Four strictly correlated electrons in a dot of 16 squares

In the continuous plane, the density ρ is constant on unit squares, listed with their lowest corners: A (2,0) 0.4, B (3,0) 0.5, C (4,0) 0.6, D (5,0) 0.7, E (1,1) 0.2, F (2,1) 0.2, G (3,1) 0.3, H (0,2) 0.1, J (1,2) 0.1, K (2,2) 0.2, L (1,3) 0.1, M (2,3) 0.1, P (3,3) 0.1, Q (4,3) 0.2, R (1,4) 0.1, Y (2,4) 0.1. Pairs at distance d repel with w = 1/d. V is the least mean repulsion of any plan, a joint distribution of the 4 positions with density ρ.

Bounds on V are rounded outwards (lower ones down, upper ones up). Gaps come from the printed numbers.

With ∫rρ = (13.9, 5.8) and ∫r²ρ ≈ 71.267, the mean d² of a pair is at most (2/3)(71.267 − 226.85/4) = 9.703, which would need a fixed centre of mass. As w is falling and convex in d², V ≥ 1.926.

A plan on cell centres becomes a continuous one, with the same distances, when all particles slide together across their cells. This one gives V ≤ 2.599:
probability | cells | d² | repulsion, rounded
0.2 | ACDK | 4, 9, 4, 1, 8, 13 | 0.500 + 0.333 + 0.500 + 1.000 + 0.354 + 0.277 = 2.964
0.1 | ACGL | 4, 2, 10, 2, 18, 8 | 0.500 + 0.707 + 0.316 + 0.707 + 0.236 + 0.354 = 2.820
0.1 | ACGR | 4, 2, 17, 2, 25, 13 | 0.500 + 0.707 + 0.243 + 0.707 + 0.200 + 0.277 = 2.634
0.1 | BCJQ | 1, 8, 10, 13, 9, 10 | 1.000 + 0.354 + 0.316 + 0.277 + 0.333 + 0.316 = 2.596
0.1 | BDEP | 4, 5, 9, 17, 13, 8 | 0.500 + 0.447 + 0.333 + 0.243 + 0.277 + 0.354 = 2.154
0.1 | BDEQ | 4, 5, 10, 17, 10, 13 | 0.500 + 0.447 + 0.316 + 0.243 + 0.316 + 0.277 = 2.099
0.1 | BDFM | 4, 2, 10, 10, 18, 4 | 0.500 + 0.707 + 0.316 + 0.316 + 0.236 + 0.500 = 2.575
0.1 | BDFY | 4, 2, 17, 10, 25, 9 | 0.500 + 0.707 + 0.243 + 0.316 + 0.200 + 0.333 = 2.299
0.1 | CDGH | 1, 2, 20, 5, 29, 10 | 1.000 + 0.707 + 0.224 + 0.447 + 0.186 + 0.316 = 2.880

For a lower bound, take any plan and round each coordinate up or down at random, independently and without bias, to a mesh of spacing h. That adds a variance of h²/6 on average, so if w″ ≤ κ the repulsion rises by at most κh²/6 for each pair and axis, or 2κh² in all. Lowering 1/d to (3c² − d²)/(2c³) for d < c makes κ = 2/c³. Whatever the plan, each cell's weight goes equally to its corners, giving node occupations m. So for any potential u on the nodes, the rounded plan costs at least the mesh bound, Σmu + min(repulsion − Σu), minimized over all their configurations. For h = 1 and c = 2.5, with an optimal u rounded:
y = 0, x = 2, 3, 4, 5, 6: m = 0.1, 0.225, 0.275, 0.325, 0.175; u = 0.483, 0.67, 0.697, 0.584, 0.352
y = 1, x = 1, 2, 3, 4, 5, 6: m = 0.05, 0.2, 0.35, 0.35, 0.325, 0.175; u = 0.338, 0.614, 0.793, 0.833, 0.666, 0.41
y = 2, x = 0, 1, 2, 3, 4: m = 0.025, 0.1, 0.175, 0.175, 0.075; u = 0.128, 0.348, 0.612, 0.767, 0.754
y = 3, x = 0, 1, 2, 3, 4, 5: m = 0.025, 0.075, 0.125, 0.1, 0.075, 0.05; u = 0.078, 0.241, 0.43, 0.549, 0.522, 0.376
y = 4, x = 1, 2, 3, 4, 5: m = 0.05, 0.1, 0.075, 0.075, 0.05; u = 0.123, 0.229, 0.274, 0.27, 0.182
y = 5, x = 1, 2, 3: m = 0.025, 0.05, 0.025; u = 0, 0.058, 0.089
Rounded down, Σmu is 2.2457 and the minimum is −0.1266, with particles at (4, 0), (5, 0), (2, 2) and (4, 3).

Finer meshes, with upper bounds from sliding plans across cells of side h (the best of which stands for V in gap/V), give
h | nodes | c | mesh bound | 2κh², rounded up | V ≥ | V ≤ | gap/V | time
1 | 30 | 2.5 | 2.119 | 0.256 | 1.863 | 2.599 | 31% | 0.1 s
1/2 | 91 | 2 | 2.274 | 0.125 | 2.149 | 2.398 | 10% | 3 s

Averages over the finest plan (uncertified):
one electron in | the others' centre | nearest neighbour
A, around (2.5, 0.5) | (3.9, 1.5) | 1.8
B, around (3.5, 0.5) | (3.4, 2.0) | 1.6
C, around (4.5, 0.5) | (3.2, 1.7) | 1.6
D, around (5.5, 0.5) | (2.9, 1.7) | 1.7
E, around (1.5, 1.5) | (4.1, 1.5) | 2.1
F, around (2.5, 1.5) | (3.8, 1.9) | 1.8
G, around (3.5, 1.5) | (3.2, 1.3) | 1.7
H, around (0.5, 2.5) | (3.9, 0.9) | 2.8
J, around (1.5, 2.5) | (4.3, 0.9) | 2.3
K, around (2.5, 2.5) | (4.0, 0.9) | 2.1
L, around (1.5, 3.5) | (3.9, 0.7) | 2.9
M, around (2.5, 3.5) | (4.0, 0.6) | 2.7
P, around (3.5, 3.5) | (3.5, 0.8) | 2.8
Q, around (4.5, 3.5) | (3.2, 1.0) | 2.8
R, around (1.5, 4.5) | (3.9, 0.9) | 3.2
Y, around (2.5, 4.5) | (3.8, 0.9) | 3.0